Error bounds on the C2–C3 π bond order in phthalazine

Phthalazine, C₈H₆N₂, has the SMILES c1ccc2cnncc2c1, whose order numbers its heavy atoms. It is held planar, with these (y, z) in Å and their images under y → −y: C1 (−0.71, 2.02), C3 (1.41, 0.83), C4 (0.71, −0.40), C5 (1.33, −1.68), N6 (0.68, −2.82). Hydrogens lie on the outer bisectors, with C–H = 1.09 Å. Ĥ is the Coulomb Hamiltonian of 8 of its 10 valence π electrons (60 electrons in all are frozen) in 8 orbitals: π₂² π₃² π₄² π₅² of Hartree–Fock (RHF) in 6-31G, and the lowest 4 of the 5 virtual π combinations closest to the STO-3G space. Its rounded integrals define a finite-basis problem, not the continuum one. Energies are in mEh, with totals counted from E(RHF) = −415.124 Eh. The Fock levels are π₂ −507 (16% each on C1 and C2), π₃ −427 (20% each on C5 and C8), π₄ −368 (21% each on C4 and C9), π₅ −334 (22% each on C10 and C3), π₆ 132 (19% each on C5 and C8), π₇ 155 (20% each on C4 and C9), π₈ 259 (17% each on C10 and C3) and π₉ 322 (19% each on C1 and C2). Percentages are uncertified weights of orbitals on atoms and, below, of vectors in excitations i → a of the RHF determinant (only the largest are listed).

ψ is the lowest of 900 ¹A₁ states (in C₂v), and A is the C2–C3 π bond order, ½(u†v + v†u) summed over spin, for their atomic p_x orbitals u and v, averaged over its C₂v images. Operators are projected on these states. Atomic orbitals are the valence STO-3G functions, projected on all valence π orbitals, inactive ones included, and Löwdin-orthogonalized. Enclose ⟨A⟩ in ψ from the means E, a and standard deviations σ, Δ of Ĥ, A in trial states φ: the normalized Møller–Plesset wavefunctions through a given order. A sharp floor under the second level may be used. Bounds are rounded outwards. Widths are taken from the printed bounds; other table entries, intermediate steps and diagnostics use unrounded values.

As an exception, ratios quoted in the text come from the printed numbers. Bounds on sin θ are rounded up, and the worst-case cos θ down.

The one-electron matrix of A has the rounded eigenvalues −0.249, −0.159, 0 (×4), 0.219, 0.249, and the frozen electrons add 0.059. Filling the unrounded ones from either end with 4 pairs gives A₋ = −0.76 ≤ A ≤ A₊ = 1. Shell by shell, RHF gives 0.0593 (frozen electrons) + 2×0.1400 (π₂) + 2×0.0503 (π₃) + 2×0.0243 (π₄) + 2×0.1339 (π₅) ≈ 0.756. The determinant's Δ² = 2×0.0894² (π₅ → π₇) + 2×0.0863² (π₄ → π₈) + 2×0.0841² (π₄ → π₆) + 2×0.0680² (π₅ → π₉) + 2×0.0618² (π₃ → π₇) + 2×0.0539² (π₃ → π₉) + … ≈ 0.273², and its σ² = 249² is 10% π₄ π₅ → π₆ π₇, 9.3% π₃ π₅ → π₆ π₈ and 7.5% π₃ π₄ → π₇ π₈. The second ¹A₁ level (42% π₅ → π₇), rounded down, is β = 166. A verified Cholesky factorization of Ĥ − β plus a rank-one term proves that only ψ lies below it (this step needs the whole matrix, and is not timed below).

Write ψ = φ cos θ + χ sin θ, with χ ⊥ φ. Any admixture of levels above β adds to the spread of φ's energy, so (Temple, Eckart) tan θ ≤ σ/(β − E), which for order 1 is 102.1/(166 + 65.6): at worst, sin θ = 0.4034 and cos θ = 0.9150. If B ⪰ 0 has mean b in φ, Cauchy–Schwarz gives ⟨B⟩ ≥ ⟨ψ|B|φ⟩²/b ≥ (b cos θ − Δ sin θ)²/b for a positive bracket (Weinhold). Here a = 0.744 and Δ = 0.2947. For B = A + 0.76 the bracket is 1.504×0.9150 − 0.2947×0.4034 = 1.257, so ⟨A⟩ ≥ −0.76 + 1.257²/1.504 ≈ 0.29. For B = 1 − A the bracket is 0.256×0.9150 − 0.2947×0.4034 = 0.115, so ⟨A⟩ ≤ 1 − 0.115²/0.256 ≈ 0.95.

The same steps for each trial state, with the milliseconds taken to find it, give:
φ | dimension | ms | E | σ | a | Δ | sin θ ≤ | lower | upper
RHF | 1 | <0.1 | 0.0 | 249 | 0.756 | 0.273 | 0.832 | −0.52 | A₊
order 1 | 81 | 0.8 | −65.6 | 102 | 0.744 | 0.295 | 0.404 | 0.29 | 0.95
order 2 | 611 | 1 | −76.5 | 54.1 | 0.735 | 0.309 | 0.218 | 0.53 | 0.87
order 3 | 891 | 2 | −79.5 | 30.6 | 0.730 | 0.318 | 0.124 | 0.63 | 0.81
order 4 | 900 | 2 | −80.4 | 17.6 | 0.727 | 0.323 | 0.0712 | 0.674 | 0.773
order 6 | 900 | 3 | −80.8 | 5.81 | 0.725 | 0.327 | 0.0236 | 0.708 | 0.740
order 8 | 900 | 5 | −80.8 | 1.83 | 0.7235 | 0.328 | 0.00744 | 0.7185 | 0.7284

The RHF value, 0.75627, is first excluded by order 6, and order 8 proves that correlation in this space lowers ⟨A⟩ by 0.0278 to 0.0378. The width at order 8 is 30% of 0.0333, the distance from RHF's 0.7563 to the uncertified true 0.7230.

Diagonalization (uncertified) gives E₀ = −80.81 and ⟨A⟩ = 0.72296, and locates the slack. For some of the trial states, the table compares the bound on sin θ that an exact E₀ would allow with the true value, and then shows what the error χ is made of and how much it changes ⟨A⟩:
φ | E − E₀ | Eckart's √((E − E₀)/(β − E₀)) | true sin θ | χ | unsigned cosine of χ and (A − a)φ | linear term, sin 2θ ⟨χ, Aφ⟩ | ⟨A⟩ − a
order 1 | 15 | 0.25 | 0.16 | 79% doubles | 0.12 | −0.011 | −0.021
order 2 | 4.3 | 0.14 | 0.088 | 70% doubles | 0.17 | −0.0090 | −0.012
order 3 | 1.3 | 0.074 | 0.049 | 64% doubles | 0.20 | −0.0062 | −0.0072
order 4 | 0.43 | 0.042 | 0.028 | 58% doubles | 0.23 | −0.0041 | −0.0044
order 6 | 0.043 | 0.014 | 0.0086 | 51% doubles | 0.27 | −0.0015 | −0.0015

At order 2, the bound on sin θ is 2.5 times the truth: it allows for an error only 247 above E₀, while the root-mean-square excitation is 620. For order 2, (A − a)φ is 82% singles and χ mainly doubles, and taking the two as parallel overstates the linear term 5.9-fold.

With order 8's sin θ ≤ 0.00744, the same quantity at some other places (* averaged over equivalent places) is bounded too:
place | range | RHF | a | Δ | lower | upper
C1–C2 | [−0.81, 1] | 0.56 | 0.541 | 0.442 | 0.534 | 0.548
C3–C4* | [−0.54, 0.98] | 0.5391 | 0.5197 | 0.314 | 0.5149 | 0.5244
C4–C5* | [−0.47, 0.99] | 0.4867 | 0.4833 | 0.314 | 0.4785 | 0.4880
C5–N6* | [−0.59, 1] | 0.7995 | 0.7628 | 0.289 | 0.7584 | 0.7671
N6–N7 | [−0.58, 1] | 0.488 | 0.487 | 0.408 | 0.481 | 0.494
C4–C9 | [−0.34, 1] | 0.582 | 0.562 | 0.345 | 0.556 | 0.568

This proves the order {C4–C5, N6–N7} < C3–C4 < C1–C2 < C4–C9 < C2–C3 < C5–N6.